A moment bootstrap for the ionic Hubbard model on the three-leg ladder at n = 1

Spin-½ electrons move on an infinite one-dimensional lattice with sites A, B, C, D, E and F in each cell. Each cell's bonds, with the far end's cell offset in brackets, are of four types:
  α (legs): A–D, C–F, D–A(1), F–C(1)
  β (legs): B–E, E–B(1)
  γ (rungs): A–B, B–C
  δ (rungs): D–E, E–F
Coordination numbers are 3 for A, C, D and F, and 4 for B and E.

  H = −Σ_bonds t T_ij + Σ_sites [(U/2) q_i² + ε q_i],

with T_ij = Σ_σ (c†_iσ c_jσ + h.c.) and q_i = n_i − 1. Here t = 1 and U = 4; ε = 0.5 on A, C and E; ε = −0.5 on B, D and F. There is n = 1 electron per site, and e is the ground-state energy per site. Which families of operators raise the lower bound on e most?

Bounds on e are rounded outwards (lower ones down, upper ones up), and a tiny safety margin can shift even round values. Gaps and percentages come from the rounded bounds.

For any operators O_a, the matrix ⟨O_a† O_b⟩ is positive semidefinite. The expectation values (moments) of a ground state averaged over the symmetries of H, particle–hole included, obey this. So the least energy of all symmetric moments that do, and that have the given density, is a lower bound, which a sum of squares certifies. Sites are named by position, so B1 is site B of cell 1. The equations of motion
  [c↑(A1), H] = −[c↑(D0) + c↑(B1) + c↑(D1)] + 0.5 c↑(A1) + 4(n↓(A1) − ½) c↑(A1),
  [c↑(B1), H] = −[c↑(E0) + c↑(A1) + c↑(C1) + c↑(E1)] − 0.5 c↑(B1) + 4(n↓(B1) − ½) c↑(B1),
  [c↑(D0), H] = −[c↑(A0) + c↑(E0) + c↑(A1)] − 0.5 c↑(D0) + 4(n↓(D0) − ½) c↑(D0)
suggest which O to try.

Positive density matrices on single bonds, kept throughout, give e ≥ −2.5001. At that optimum the amplitudes g = ⟨c†_i↑ c_j↑⟩ around site B have Σg² = 4 × 0.478² ≈ 0.914, above Pauli's limit ⟨n↑⟩(1 − ⟨n↑⟩) = 0.540 × 0.460 ≈ 0.248. Operators are taken from windows: those of radius 0 to 3, counted in bonds, around the site D0 hold 1, 4, 9 and 15 sites. Taking as O every c_i and c†_i in the largest window gives −1.3936. That optimum has Σg² = 2 × 0.207² + 2 × 0.205² ≈ 0.170. The site is empty, spin up, spin down or doubly occupied with probabilities 0.013, 0.476, 0.476 and 0.035, for which Cauchy–Schwarz allows 0.476(√0.013 + √0.035)² ≈ 0.043, so no state has these moments. Adding b_iσ = (2n_i,−σ − 1)c_iσ gives −0.9345. With windows of radius 0, 1, 2 and 3 this bound is −2.5001, −1.5330, −0.9681 and −0.9345.

Upper bounds come from trial states. Uncorrelated sites, filled at random so as to minimize just the on-site terms, have energy 0. A Hartree–Fock state (local spins up to 0.36, hardly any net spin) gives e ≤ −0.7037. Matrix-product states of bond dimension 16, 40 and 100 give e ≤ −0.6880, −0.7482 and −0.7678. A gap is the distance from a lower bound to −0.7678, relative to the energy 0.7678 gained over the uncorrelated sites.

Each round now tries every remaining family and keeps the best. One-site operators fill the window of radius 3, and the others that of radius 2, which has 10 bonds. Here a pair i, j is a bond; l is two bonds from i; S is the spin. Adjoints and all spin components are included. The 4-site ρ is the density matrix of the sites A0 B0 D0 E0. A ground state also has ⟨[H, O]⟩ = 0, which is tried for number-conserving O of low degree whose equation needs no new moments. Trials above a size limit were skipped. Each entry is the rise of the rounded lower bound, in percent of the distance 0.1667 from −0.9345 to the upper bound, and 0 stands for anything under 0.05.
family | new moments at first | round 1 | round 2 | round 3 | round 4 | round 5
{n_i, n_i², S_i, c†_i c_j} | 226 | 0 | 0 | 0 | 0.1 | 0.3
{c_i c_i, c_i c_j} | 82 | 0 | 0 | 0 | 0 | 0
q_i c_j | 175 | 6.7 | 0.8 | 0.8 | not tried | not tried
S_i c_j | 219 | 33.0 | kept | kept | kept | kept
c†_i c_j c_j | 174 | 1.6 | 0.4 | 0.5 | not tried | not tried
S_i S_j | 45 | 0 | 0 | 0 | 0 | 0
{c†_i b_j, b†_i b_j} | 447 | 0 | 0 | 0 | not tried | not tried
S_i b_j | 219 | 11.4 | 5.0 | 7.1 | kept | kept
c†_i c_l | 126 | 0 | 0 | 0 | 0 | 0
q_i c_l | 267 | 3.7 | 1.2 | 0.8 | not tried | not tried
S_i c_l | 342 | 21.7 | 10.7 | kept | kept | kept
4-site ρ | 478 | 0 | 1.7 | 0.2 | not tried | not tried
⟨[H, O]⟩ = 0 | 0 | 0 | 0.2 | 0.2 | 0.2 | kept
Once S_i c_j is in, the gain from 4-site ρ grows from 0% to 1.7%.

In the ladder each row adds to those above it. The last columns are some uncertified means at one optimum. Sums and limits use their unrounded values.
added | moments | largest matrix | seconds for this solve alone | lower bound | gap | T_ij on α | T_ij on β | T_ij on γ | T_ij on δ | S_i·S_j on γ | Σg² | its Cauchy–Schwarz limit
bonds only | 30 | 4 | <0.1 | −2.5001 | 226% | 1.912 | 1.912 | 1.912 | 1.912 | −0.478 | 0.914 | 0.228
c_i | 48 | 15 | <0.1 | −1.3936 | 82% | 1.033 | 0.830 | 0.820 | 0.820 | −0.693 | 0.170 | 0.043
b_i | 89 | 30 | <0.1 | −0.9345 | 22% | 0.904 | 0.729 | 0.695 | 0.695 | −0.369 | 0.127 | 0.158
S_i c_j | 308 | 50 | 0.2 | −0.8795 | 15% | 0.934 | 0.797 | 0.648 | 0.648 | −0.175 | 0.132 | 0.182
S_i c_l | 823 | 76 | 0.8 | −0.8617 | 12% | 0.935 | 0.805 | 0.632 | 0.632 | −0.142 | 0.131 | 0.185
S_i b_j | 1401 | 96 | 3 | −0.8498 | 11% | 0.927 | 0.793 | 0.651 | 0.651 | −0.154 | 0.132 | 0.189
⟨[H, O]⟩ = 0 | 1401 | 96 | 3 | −0.8494 | 11% | 0.933 | 0.781 | 0.651 | 0.651 | −0.154 | 0.129 | 0.187
{n_i, n_i², S_i, c†_i c_j} | 1585 | 96 | 3 | −0.8489 | 11% | 0.929 | 0.779 | 0.651 | 0.651 | −0.156 | 0.129 | 0.186
A spin with four neighbours has Σ_j S_i·S_j ≥ −1.5. In the row 'b_i', site B holds a spin with probability 0.792, which allows −1.188, yet the sum is −1.491. The later rows respect this to 0.01 at that site.

From the bound −0.8489 after round 5, leaving out c_i costs 0.2392; b_i costs 0.1473; S_i c_l costs 0.0219; S_i c_j costs 0.0125; S_i b_j costs 0.0123; ⟨[H, O]⟩ = 0 costs 0.0008; {n_i, n_i², S_i, c†_i c_j} costs 0.0005.

The gap 0.0811 of the best bound splits among the terms of H by the difference of their uncertified means:
term | coefficient per site | mean in the bound | in the best trial state | part of the gap
q_i² on A and C | 2/3 | 0.2510 | 0.2332 | −0.0119
q_i on A and C | 1/6 | −0.0870 | −0.0698 | 0.0029
q_i² on B | 1/3 | 0.2594 | 0.2461 | −0.0044
q_i on B | −1/12 | 0.0877 | 0.0665 | 0.0018
q_i² on D and F | 2/3 | 0.2510 | 0.2332 | −0.0119
q_i on D and F | −1/6 | 0.0870 | 0.0698 | 0.0029
q_i² on E | 1/3 | 0.2594 | 0.2461 | −0.0044
q_i on E | 1/12 | −0.0877 | −0.0665 | 0.0018
T_ij on α bonds | −2/3 | 0.9288 | 0.8197 | 0.0727
T_ij on β bonds | −1/3 | 0.7791 | 0.6639 | 0.0384
T_ij on γ bonds | −1/3 | 0.6509 | 0.6610 | −0.0034
T_ij on δ bonds | −1/3 | 0.6509 | 0.6610 | −0.0034

Result: −0.8489 ≤ e ≤ −0.7678, a gap of 11%. The best mean-field energy found, −0.7037, is too high by 0.0641 to 0.1452.